# Superexchange as a rigorous lower bound: 5 electrons in 4 orbitals of the radical C=C(C[NH])OC with its H7–C1–C2–O dihedral at 160°

The radical C₄H₈NO (SMILES C=C(C[NH])OC, with its heavy atoms numbered from the left), turned about its C1–C2 bond so that the dihedral H7–C1–C2–O is 160° (from 176°). Bond lengths in Å: C1–C2 1.33. We keep 5 electrons in 4 atom-centred combinations of ROHF/6-31G orbitals of the doublet, and freeze the other 42. They are 1 = sp(N), 2 = p(C1), 3 = p(C2), 4 = p(N). Only the Coulomb integrals (pp|qq) and the larger exchange integrals (pq|pq) are kept, and the mean field of the others is included in h.

H = Σ h_pq E_pq + ½ Σ (pq|rs) (E_pq E_rs − δ_qr E_ps), where E_pq = a†_p↑ a_q↑ + a†_p↓ a_q↓. It is defined by these rounded integrals, in units of 10 millihartree, with h_pq = h_qp and (pq|rs) = (qp|rs) = (rs|pq). Any others are zero.
h11 = −222, h22 = −112, h33 = −126, h44 = −195, h13 = −1, h23 = −17, h34 = −2
(11|11) = 76, (11|22) = 13, (11|33) = 19, (11|44) = 60, (22|22) = 58, (22|33) = 33, (22|44) = 15, (33|33) = 63, (33|44) = 22, (44|44) = 63
(14|14) = 8

Proved bounds are rounded outwards, and the gaps between them come from the printed numbers. Means, estimates and other approximate numbers below are rounded one at a time, so a list of them can miss its exact total in the last digit, and one that shows as zero may just be small. The bounds and gains that are used to compare choices come from unrounded coefficients, so a proof with rounded ones can differ from them. Choices that are combined are tuned again together, so their gains do not simply add.

The aim is to bound the lowest energy E of 5 electrons from below, starting from the limit of weak hopping. Write n_p = E_pp, T_pq = E_pq + E_qp and S_p for the spin in orbital p, with numbers in place of subscripts, as in T12.

## Charges, spins and hops

An exchange integral K = (pq|pq) contributes −2K S_p·S_q − ½ K n_p n_q, and also moves a pair between the occupations (n_p, n_q) = (2, 0) and (0, 2) with the amplitude K. Adding K to the energy of each of those two makes that pair hopping a square. Dropping these squares leaves
H ≥ D − T13 − 17 T23 − 2 T34 − 16 S1·S4,
where D depends only on the occupations. It is Σ h_pp n_p, plus (pp|pp) for each doubly occupied orbital, plus ((pp|qq) − ½ K) n_p n_q for each p < q, less K where they hold (2, 0) or (0, 2).

Writing the occupations of orbitals 1 to 4 in a row, D is lowest for 2111, where it is −555. If the hops t T_pq between two singly occupied orbitals lead to occupations that are higher by Δ and Δ′, second-order perturbation theory lowers their singlet by J ≈ 2t²/Δ + 2t²/Δ′. That is Anderson's superexchange, which is an estimate and not a bound.

| hop | t | rise in D | estimated J |
| --- | --- | --- | --- |
| T13 | −1 | 69 (to 1121) | none |
| T23 | −17 | 20 (to 2201), 35 (to 2021) | 45.41 |
| T34 | −2 | 46 (to 2120), 28 (to 2102) | 0.46 |

## A trial state

H is small enough to diagonalize numerically, so we use the ground state to choose the total spin and up to six ways to pair the spins. Start from a spin state Φ with the occupations 2111, creating the electrons in the order of their orbitals. A bracket [pq] means that the spins of p and q are ↑↓ − ↓↑, and any other lone spin is up. Then mix in the hops, with amplitudes that are tuned between 0 and twice the estimate −t/Δ, and rounded:
Φ = [23]
X = 0.02 E31 + 0.61 E23 + 0.45 E32 + 0.05 E34 + 0.08 E43
ψ = (1 + X + X²/2) Φ
Summing exactly over its determinants gives, for the main couplings and hops,
⟨S2·S3⟩ ≈ −0.51
⟨T23⟩ ≈ 1.85
The hops contribute −31.618 to its energy and the rest of H −546.753, both rounded up, so E ≤ −578.37.

## Completing the square on each hop

When orbitals p and q hold two electrons, T_pq connects only their singlet |s⟩ to |20⟩ and |02⟩, each with the amplitude √2. For any α, α′ > 0 take the vectors x = α|20⟩ + √2 t|s⟩ and y = α′|02⟩ + √2 t|s⟩. The nonnegative operator xx†/α + yy†/α′ is then that part of t T_pq, plus α|20⟩⟨20| + α′|02⟩⟨02| + J|s⟩⟨s|. When they hold one or three electrons, T_pq has the eigenvalues ±1, so t T_pq + |t| ≥ 0. Altogether,
t T_pq ≥ −F(n_p, n_q) − J |s⟩⟨s|, with J = 2t²/α + 2t²/α′,
where F(2, 0) = α, F(0, 2) = α′, F = |t| when n_p + n_q is odd, and F = 0 otherwise. On singly occupied orbitals |s⟩⟨s| = ¼ − S_p·S_q.

A larger α gives a smaller J, but it is taken from the energy of the ionic occupations, which mustn't sink below the rest. So α can be about Δ, less |t| for each other hop that the transfer leaves with an odd number of electrons, plus the spin energy that the transfer destroys. Occupations with two transfers limit the sum of two α, and at a fixed sum, Σ t²/α is least with each α in proportion to |t|. These values were tuned numerically, and each J is rounded up. To allow for rounding, the tuning for a proof keeps 1.5 millihartree to spare on all the occupations but those of Φ.

| hop | Σ of the sizes of the other hops at its ends | α | α′ | J |
| --- | --- | --- | --- | --- |
| T13 | 19 | 0.11 | 12 | 18.35 |
| T23 | 3 | 41 | 56 | 24.42 |
| T34 | 18 | 52 | 19 | 0.58 |

A hop that has an odd number of electrons in 2111 itself would lose a whole |t| there. But its two values of F need only have a product of at least t², so move most of the cost to the other side:
T13: F(1, 2) = 22 and F(2, 1) = 0.05

Now H is at least D − Σ F plus spin terms. These are −J/4 for each hop whose orbitals are both singly occupied, and the Heisenberg model
18.35 S1·S3 − 16 S1·S4 + 24.42 S2·S3 + 0.58 S3·S4

## Bounding the spins

In 2111 only orbitals 2, 3 and 4 have spins, so concentrate on the couplings among those, and bound each of the others by itself. Each S_p·S_q lies between −¾ and ¼, which gives about −18.75. But a spin can't satisfy all its couplings at once, so split the model into clusters and bound each whole. Three spins with the couplings a, b and c have their lowest doublet at −(a + b + c)/4 − ½ √(a² + b² + c² − ab − bc − ca), because adding (a + b + c)/4 leaves an operator whose square is constant on doublets.

- 24.42 S2·S3 + 0.58 S3·S4 has a, b, c = 24.42, 0, 0.58, so the lowest doublet is near −18.32 and the state with all spins up near 6.25. It is at least −18.32.

With −J/4 for each hop between lone spins, summed and rounded down, the spin terms in 2111 are at least −18.32 − 6.25 = −24.57.

## Checking the occupations

An empty or doubly occupied orbital has no spin, so it drops out of its clusters, and what is left of each is bounded in the same way, rounding down. What remains is a classical problem: to find the lowest total among the 16 ways to occupy the orbitals. The closest contenders are these.

| occupations | D − D(2111) | Σ F | spin terms, at least | total |
| --- | --- | --- | --- | --- |
| 2111 | 0 | 0.05 | −24.57 | −24.62 |
| 1112 | 19 | 2 | −42.79 | −25.79 |
| 2201 | 20 | 43.11 | 0 | −23.11 |
| 2021 | 35 | 58 | 0 | −23 |
| 1202 | 38 | 61 | 0 | −23 |
| 2120 | 46 | 69 | 0 | −23 |
| 1022 | 55 | 78 | 0 | −23 |

The other 9 have totals of at least −8.11. Hence E ≥ −555 − 25.79 = −580.79.

The lower bound is at most 2.42 below the upper bound. Evaluating each nonnegative part in ψ shows where that slack lies.

| part | slack |
| --- | --- |
| the squares for T23 | 0.04 |
| the squares for the weaker hops | 0.64 |
| the squares for pair hopping | 0.01 |
| the bounds on the spin terms | 0.00 |
| occupations whose total isn't the lowest | 1.73 |

## Letting α depend on the other orbitals

A transfer can cost much less once other electrons have moved, and a single α has to respect the cheapest case. The least rise in D for each of the main hops between lone spins, first from 2111 and then from any occupations with one electron at each of its ends, is: T23, 20 and 19; T34, 28 and −27.

The other orbitals' occupations commute with T_pq, so its squares may depend on them. When they differ from those in 2111, use other values β and β′ in place of α and α′. The singlet then costs 2t²/β + 2t²/β′, and any excess over J, rounded up, becomes F(1, 1).

With everything optimized again and nothing rounded, the bound would be about −579.09 without any β. From there, using β for one hop would gain (computed, not proved): T23, 0.02; T34, 0.03. Doing it for all of these would gain 0.05. That is too little of the gap of 2.42 to be worth a second proof.

## Result

So −580.79 ≤ E ≤ −578.37 is proved for this Hamiltonian. The window is 2.42 wide (about 24 millihartree). Diagonalizing in floating point gives E ≈ −578.37, which isn't part of the proof.

# The same method for the π electrons of the molecule C=C[SiH]=CO with its C1–C2 bond stretched to 1.55 Å

The molecule C₃H₆OSi (SMILES C=C[SiH]=CO, with its heavy atoms numbered from the left), with its C1–C2 bond stretched from 1.33 to 1.55 Å. Bond lengths in Å: Si–C4 1.76. We keep 6 electrons in 5 atom-centred combinations of RHF/6-31G orbitals, and freeze the other 40. They are 1 = p(C1), 2 = p(C2), 3 = p(Si), 4 = p(C4), 5 = p(O). Only the Coulomb integrals (pp|qq) are kept, and the mean field of the others is included in h.

H = Σ h_pq E_pq + ½ Σ (pq|rs) (E_pq E_rs − δ_qr E_ps), where E_pq = a†_p↑ a_q↑ + a†_p↓ a_q↓. It is defined by these rounded integrals, in units of 5 millihartree, with h_pq = h_qp and (pq|rs) = (qp|rs) = (rs|pq). Any others are zero.
h11 = −228, h22 = −266, h33 = −257, h44 = −322, h55 = −397, h12 = −21, h14 = 1, h23 = −17, h24 = 3, h34 = −19, h35 = 2, h45 = −23
(11|11) = 117, (11|22) = 60, (11|33) = 33, (11|44) = 23, (11|55) = 18, (22|22) = 120, (22|33) = 48, (22|44) = 33, (22|55) = 23, (33|33) = 76, (33|44) = 51, (33|55) = 35, (44|44) = 122, (44|55) = 66, (55|55) = 158

The aim is to bound the lowest energy E of 6 electrons from below, starting from the limit of weak hopping.

## Charges, spins and hops

H = D − 21 T12 + T14 − 17 T23 + 3 T24 − 19 T34 + 2 T35 − 23 T45,
where D depends only on the occupations. It is Σ h_pp n_p, plus (pp|pp) for each doubly occupied orbital, plus (pp|qq) n_p n_q for each p < q.

Writing the occupations of orbitals 1 to 5 in a row, D is lowest for 11112, where it is −1177.

| hop | t | rise in D | estimated J |
| --- | --- | --- | --- |
| T12 | −21 | 60 (to 20112), 57 (to 02112) | 30.17 |
| T14 | 1 | 101 (to 21102), 92 (to 01122) | 0.04 |
| T23 | −17 | 48 (to 12012), 52 (to 10212) | 23.16 |
| T24 | 3 | 91 (to 12102), 85 (to 10122) | 0.41 |
| T34 | −19 | 53 (to 11202), 43 (to 11022) | 30.41 |
| T35 | 2 | 83 (to 11211) | none |
| T45 | −23 | 70 (to 11121) | none |

## A trial state

H is small enough to diagonalize numerically, so we use the ground state to choose the total spin and up to six ways to pair the spins. Start from a spin state Φ with the occupations 11112, creating the electrons in the order of their orbitals. A bracket [pq] means that the spins of p and q are ↑↓ − ↓↑. Then mix in the hops, with amplitudes that are tuned between 0 and twice the estimate −t/Δ, and rounded:
Φ = 5[12][34] − [13][24]
X = 0.3 E12 + 0.32 E21 − 0.02 E14 − 0.02 E41 + 0.24 E23 + 0.26 E32 − 0.07 E42 + 0.32 E34 + 0.32 E43 − 0.05 E35 + 0.33 E45
ψ = (1 + X + X²/2) Φ
Summing exactly over its determinants gives, for the main couplings and hops,
⟨S1·S2⟩ ≈ −0.56, ⟨S2·S3⟩ ≈ −0.11, ⟨S3·S4⟩ ≈ −0.52
⟨T12⟩ ≈ 1.44, ⟨T23⟩ ≈ 0.53, ⟨T34⟩ ≈ 1.42, ⟨T45⟩ ≈ 0.48
The hops contribute −78.39 to its energy and the rest of H −1151.47, both rounded up, so E ≤ −1229.86.

## Completing the square on each hop

These values were tuned numerically, and each J is rounded up.

| hop | Σ of the sizes of the other hops at its ends | α | α′ | J |
| --- | --- | --- | --- | --- |
| T12 | 21 | 61 | 72 | 26.71 |
| T14 | 66 | 2.5 | 2.6 | 1.57 |
| T23 | 45 | 37 | 39 | 30.45 |
| T24 | 81 | 37 | 23 | 1.27 |
| T34 | 46 | 61 | 52 | 25.73 |
| T35 | 59 | 17 | 1.2 | 7.14 |
| T45 | 25 | 237 | 15 | 75 |

A hop that has an odd number of electrons in 11112 itself would lose a whole |t| there. But its two values of F need only have a product of at least t², so move most of the cost to the other side:
T35: F(2, 1) = 9.8 and F(1, 2) = 0.41
T45: F(2, 1) = 69 and F(1, 2) = 7.67

Now H is at least D − Σ F plus spin terms. These are −J/4 for each hop whose orbitals are both singly occupied, and the Heisenberg model
26.71 S1·S2 + 1.57 S1·S4 + 30.45 S2·S3 + 1.27 S2·S4 + 25.73 S3·S4 + 7.14 S3·S5 + 75 S4·S5

## Bounding the spins

In 11112 only orbitals 1, 2, 3 and 4 have spins, so concentrate on the couplings among those, and bound each of the others by itself. Each S_p·S_q lies between −¾ and ¼, which gives about −64.30. But a spin can't satisfy all its couplings at once, so split the model into clusters and bound each whole. The formula for three spins also gives the lowest singlet of four spins, with a, b, c = J12 + J34, J13 + J24, J14 + J23 in terms of their couplings. Every level of four spins that isn't a singlet appears among the four states with one spin down.

- 26.71 S1·S2 + 1.57 S1·S4 + 30.45 S2·S3 + 1.27 S2·S4 + 25.73 S3·S4 has a, b, c = 52.44, 1.27, 32.02, so the lowest singlet is near −43.74, the lowest state with one spin down near −27.32 and the state with all spins up near 21.43. It is at least −43.74.

With −J/4 for each hop between lone spins, summed and rounded down, the spin terms in 11112 are at least −43.74 − 21.44 = −65.18.

## Checking the occupations

What remains is a classical problem: to find the lowest total among the 45 ways to occupy the orbitals. The closest contenders are these.

| occupations | D − D(11112) | Σ F | spin terms, at least | total |
| --- | --- | --- | --- | --- |
| 11112 | 0 | 8.08 | −65.18 | −73.26 |
| 11202 | 53 | 97 | −26.72 | −70.72 |
| 02112 | 57 | 101.08 | −25.74 | −69.82 |
| 11121 | 70 | 92 | −50.12 | −72.12 |
| 20202 | 108 | 178.5 | 0 | −70.5 |
| 12021 | 112 | 182 | 0 | −70 |
| 02202 | 115 | 185 | 0 | −70 |
| 20121 | 125 | 189 | −7.15 | −71.15 |
| 20211 | 133 | 132.8 | −75 | −74.8 |
| 20220 | 306 | 377 | 0 | −71 |

The other 35 have totals of at least −69.8. Hence E ≥ −1177 − 74.8 = −1251.8.

The lower bound is at most 21.94 below the upper bound.

| part | slack |
| --- | --- |
| the squares for T12 | 2.43 |
| the squares for T23 | 6.21 |
| the squares for T34 | 2.51 |
| the squares for T45 | 0.60 |
| the squares for the weaker hops | 2.71 |
| the bounds on the spin terms | 0.70 |
| occupations whose total isn't the lowest | 6.77 |
| rounding of the total and of the rows above | 0.01 |

## Letting α depend on the other orbitals

The least rise in D for each of the main hops between lone spins, first from 11112 and then from any occupations with one electron at each of its ends, is: T12, 57 and 45; T14, 92 and −13; T23, 48 and 3; T24, 85 and −35; T34, 43 and −44.

The other orbitals' occupations commute with T_pq, so its squares may depend on them. When they differ from those in 11112, use other values β and β′ in place of α and α′.

With everything optimized again and nothing rounded, the bound would be about −1249.39 without any β. From there, using β for one hop would gain (computed, not proved): T12, 2.76; T14, 1.05; T23, 5.36; T24, 0.03; T34, 3.04. Doing it for all of these would gain 6.06. A hop can help with others though not alone, so start from all of them, and leave out each in turn, smallest gain first, if nine tenths of that total remains. Do it for T23 and T34.

| hop | α | α′ | J | β, β′ and F(1, 1) |
| --- | --- | --- | --- | --- |
| T12 | 69 | 66 | 26.15 | none |
| T14 | 3.6 | 3.4 | 1.15 | none |
| T23 | 59 | 65 | 18.69 | 37, 28, 17.58 |
| T24 | 42 | 23 | 1.22 | none |
| T34 | 56 | 60 | 24.93 | 56, 52, 1.85 |
| T35 | 32 | 2.2 | 3.89 | none |
| T45 | 218 | 16 | 70.98 | none |

T35: F(2, 1) = 8.5 and F(1, 2) = 0.48
T45: F(2, 1) = 58 and F(1, 2) = 9.13

The clusters become
- 26.15 S1·S2 + 1.15 S1·S4 + 18.69 S2·S3 + 1.22 S2·S4 + 24.93 S3·S4 has a, b, c = 51.08, 1.22, 19.84, so the lowest singlet is near −39.85, the lowest state with one spin down near −20.25 and the state with all spins up near 18.04. It is at least −39.86.

With −J/4 for each hop between lone spins, summed and rounded down, the spin terms in 11112 are at least −39.86 − 18.04 = −57.9.

| occupations | D − D(11112) | Σ F | spin terms, at least | total |
| --- | --- | --- | --- | --- |
| 11112 | 0 | 9.61 | −57.9 | −67.51 |
| 11022 | 43 | 83.2 | −26.16 | −66.36 |
| 12012 | 48 | 113.33 | −1.16 | −66.49 |
| 10212 | 52 | 117.13 | −1.16 | −66.29 |
| 11202 | 53 | 93 | −26.16 | −66.16 |
| 02112 | 57 | 98.46 | −24.94 | −66.4 |
| 20112 | 60 | 101.46 | −24.94 | −66.4 |
| 11121 | 70 | 98.58 | −37.99 | −66.57 |
| 02022 | 95 | 160.6 | 0 | −65.6 |
| 20211 | 133 | 128.5 | −70.99 | −66.49 |

The other 35 have totals of at least −65. Hence E ≥ −1177 − 67.51 = −1244.51.

The lower bound is at most 14.65 below the upper bound.

| part | slack |
| --- | --- |
| the squares for T12 | 2.10 |
| the squares for T23 | 4.35 |
| the squares for T34 | 2.20 |
| the squares for T45 | 1.17 |
| the squares for the weaker hops | 2.66 |
| the bounds on the spin terms | 0.06 |
| occupations whose total isn't the lowest | 2.10 |
| rounding of the total and of the rows above | 0.01 |

## Result

So −1244.51 ≤ E ≤ −1229.86 is proved for this Hamiltonian. The window is 14.65 wide (about 73 millihartree). Diagonalizing in floating point gives E ≈ −1232.26, which isn't part of the proof.

# The same method for the π electrons of the molecule C=C[SiH]=CO with its C1–C2 bond stretched to 2.25 Å

The molecule C₃H₆OSi (SMILES C=C[SiH]=CO, with its heavy atoms numbered from the left), with its C1–C2 bond stretched from 1.33 to 2.25 Å. Bond lengths in Å: Si–C4 1.76. We keep 6 electrons in 5 atom-centred combinations of RHF/6-31G orbitals, and freeze the other 40. They are 1 = p(C1), 2 = p(C2), 3 = p(Si), 4 = p(C4), 5 = p(O). Only the Coulomb integrals (pp|qq) are kept, and the mean field of the others is included in h.

H = Σ h_pq E_pq + ½ Σ (pq|rs) (E_pq E_rs − δ_qr E_ps), where E_pq = a†_p↑ a_q↑ + a†_p↓ a_q↓. It is defined by these rounded integrals, in units of 5 millihartree, with h_pq = h_qp and (pq|rs) = (qp|rs) = (rs|pq). Any others are zero.
h11 = −183, h22 = −268, h33 = −259, h44 = −327, h55 = −400, h12 = −8, h14 = 1, h23 = −17, h24 = 4, h25 = −1, h34 = −20, h35 = 2, h45 = −23
(11|11) = 116, (11|22) = 45, (11|33) = 28, (11|44) = 20, (11|55) = 16, (22|22) = 113, (22|33) = 48, (22|44) = 33, (22|55) = 23, (33|33) = 76, (33|44) = 51, (33|55) = 35, (44|44) = 120, (44|55) = 65, (55|55) = 158

The aim is to bound the lowest energy E of 6 electrons from below, starting from the limit of weak hopping.

## Charges, spins and hops

H = D − 8 T12 + T14 − 17 T23 + 4 T24 − T25 − 20 T34 + 2 T35 − 23 T45,
where D depends only on the occupations. It is Σ h_pp n_p, plus (pp|pp) for each doubly occupied orbital, plus (pp|qq) n_p n_q for each p < q.

Writing the occupations of orbitals 1 to 5 in a row, D is lowest for 11112, where it is −1176.

| hop | t | rise in D | estimated J |
| --- | --- | --- | --- |
| T12 | −8 | 109 (to 20112), 30 (to 02112) | 5.44 |
| T14 | 1 | 131 (to 21102), 65 (to 01122) | 0.05 |
| T23 | −17 | 31 (to 12012), 62 (to 10212) | 27.97 |
| T24 | 4 | 77 (to 12102), 90 (to 10122) | 0.77 |
| T25 | −1 | 97 (to 12111) | none |
| T34 | −20 | 56 (to 11202), 38 (to 11022) | 35.34 |
| T35 | 2 | 82 (to 11211) | none |
| T45 | −23 | 65 (to 11121) | none |

## A trial state

H is small enough to diagonalize numerically, so we use the ground state to choose the total spin and up to six ways to pair the spins. Start from a spin state Φ with the occupations 11112, creating the electrons in the order of their orbitals. A bracket [pq] means that the spins of p and q are ↑↓ − ↓↑. Then mix in the hops, with amplitudes that are tuned between 0 and twice the estimate −t/Δ, and rounded:
Φ = 10[12][34] − 3[13][24]
X = 0.08 E12 + 0.26 E21 − 0.01 E14 − 0.03 E41 + 0.34 E23 + 0.25 E32 − 0.01 E24 − 0.09 E42 + 0.34 E34 + 0.36 E43 − 0.05 E35 + 0.35 E45
ψ = (1 + X + X²/2) Φ
Summing exactly over its determinants gives, for the main couplings and hops,
⟨S1·S2⟩ ≈ −0.57, ⟨S2·S3⟩ ≈ −0.19, ⟨S3·S4⟩ ≈ −0.44
⟨T12⟩ ≈ 0.87, ⟨T23⟩ ≈ 0.78, ⟨T34⟩ ≈ 1.41, ⟨T45⟩ ≈ 0.53
The hops contribute −61.57 to its energy and the rest of H −1155.21, both rounded up, so E ≤ −1216.78.

## Completing the square on each hop

These values were tuned numerically, and each J is rounded up.

| hop | Σ of the sizes of the other hops at its ends | α | α′ | J |
| --- | --- | --- | --- | --- |
| T12 | 23 | 48 | 26 | 7.59 |
| T14 | 55 | 8.2 | 5.3 | 0.63 |
| T23 | 35 | 34 | 75 | 24.71 |
| T24 | 70 | 40 | 31 | 1.84 |
| T25 | 54 | 10 | 0.36 | 5.76 |
| T34 | 47 | 68 | 51 | 27.46 |
| T35 | 61 | 4.5 | 0.55 | 16.33 |
| T45 | 28 | 243 | 15 | 74.89 |

A hop that has an odd number of electrons in 11112 itself would lose a whole |t| there. But its two values of F need only have a product of at least t², so move most of the cost to the other side:
T25: F(2, 1) = 2.1 and F(1, 2) = 0.48
T35: F(2, 1) = 11 and F(1, 2) = 0.37
T45: F(2, 1) = 48 and F(1, 2) = 11.03

Now H is at least D − Σ F plus spin terms. These are −J/4 for each hop whose orbitals are both singly occupied, and the Heisenberg model
7.59 S1·S2 + 0.63 S1·S4 + 24.71 S2·S3 + 1.84 S2·S4 + 5.76 S2·S5 + 27.46 S3·S4 + 16.33 S3·S5 + 74.89 S4·S5

## Bounding the spins

In 11112 only orbitals 1, 2, 3 and 4 have spins, so concentrate on the couplings among those, and bound each of the others by itself. Each S_p·S_q lies between −¾ and ¼, which gives about −46.67. But a spin can't satisfy all its couplings at once, so split the model into clusters and bound each whole.

- 7.59 S1·S2 + 0.63 S1·S4 + 24.71 S2·S3 + 1.84 S2·S4 + 27.46 S3·S4 has a, b, c = 35.05, 1.84, 25.34, so the lowest singlet is near −30.35, the lowest state with one spin down near −24.36 and the state with all spins up near 15.56. It is at least −30.35.

With −J/4 for each hop between lone spins, summed and rounded down, the spin terms in 11112 are at least −30.35 − 15.56 = −45.91.

## Checking the occupations

What remains is a classical problem: to find the lowest total among the 45 ways to occupy the orbitals. The closest contenders are these.

| occupations | D − D(11112) | Σ F | spin terms, at least | total |
| --- | --- | --- | --- | --- |
| 11112 | 0 | 11.88 | −45.91 | −57.79 |
| 02112 | 30 | 59.4 | −27.47 | −56.87 |
| 11202 | 56 | 105.48 | −7.6 | −57.08 |
| 02022 | 61 | 116.85 | 0 | −55.85 |
| 10212 | 62 | 118.39 | −0.64 | −57.03 |
| 11121 | 65 | 73 | −49.21 | −57.21 |
| 12021 | 90 | 146.1 | 0 | −56.1 |
| 02202 | 93 | 149 | 0 | −56 |
| 20202 | 158 | 214.56 | 0 | −56.56 |
| 20211 | 178 | 160 | −74.9 | −56.9 |

The other 35 have totals of at least −55.5. Hence E ≥ −1176 − 57.79 = −1233.79.

The lower bound is at most 17.01 below the upper bound.

| part | slack |
| --- | --- |
| the squares for T12 | 1.76 |
| the squares for T23 | 3.89 |
| the squares for T34 | 2.17 |
| the squares for T45 | 1.53 |
| the squares for the weaker hops | 3.64 |
| the bounds on the spin terms | 0.87 |
| occupations whose total isn't the lowest | 3.15 |

## Letting α depend on the other orbitals

The least rise in D for each of the main hops between lone spins, first from 11112 and then from any occupations with one electron at each of its ends, is: T12, 30 and 23; T14, 65 and −22; T23, 31 and −4; T24, 77 and −16; T34, 38 and −45.

The other orbitals' occupations commute with T_pq, so its squares may depend on them. When they differ from those in 11112, use other values β and β′ in place of α and α′.

With everything optimized again and nothing rounded, the bound would be about −1233.26 without any β. From there, using β for one hop would gain (computed, not proved): T12, 0.82; T14, 0.26; T23, 3.29; T24, 0.02; T34, 2.56. Doing it for all of these would gain 4.69. A hop can help with others though not alone, so start from all of them, and leave out each in turn, smallest gain first, if nine tenths of that total remains. Doing it for T12, T23 and T34, and going through the proof again with rounded values, gives a bound of −1231.86 (computed). That is a gain of only 1.93, less than half of the 4.69 above, so keep the first proof, which is simpler.

## Result

So −1233.79 ≤ E ≤ −1216.78 is proved for this Hamiltonian. The window is 17.01 wide (about 85 millihartree). Diagonalizing in floating point gives E ≈ −1217.98, which isn't part of the proof.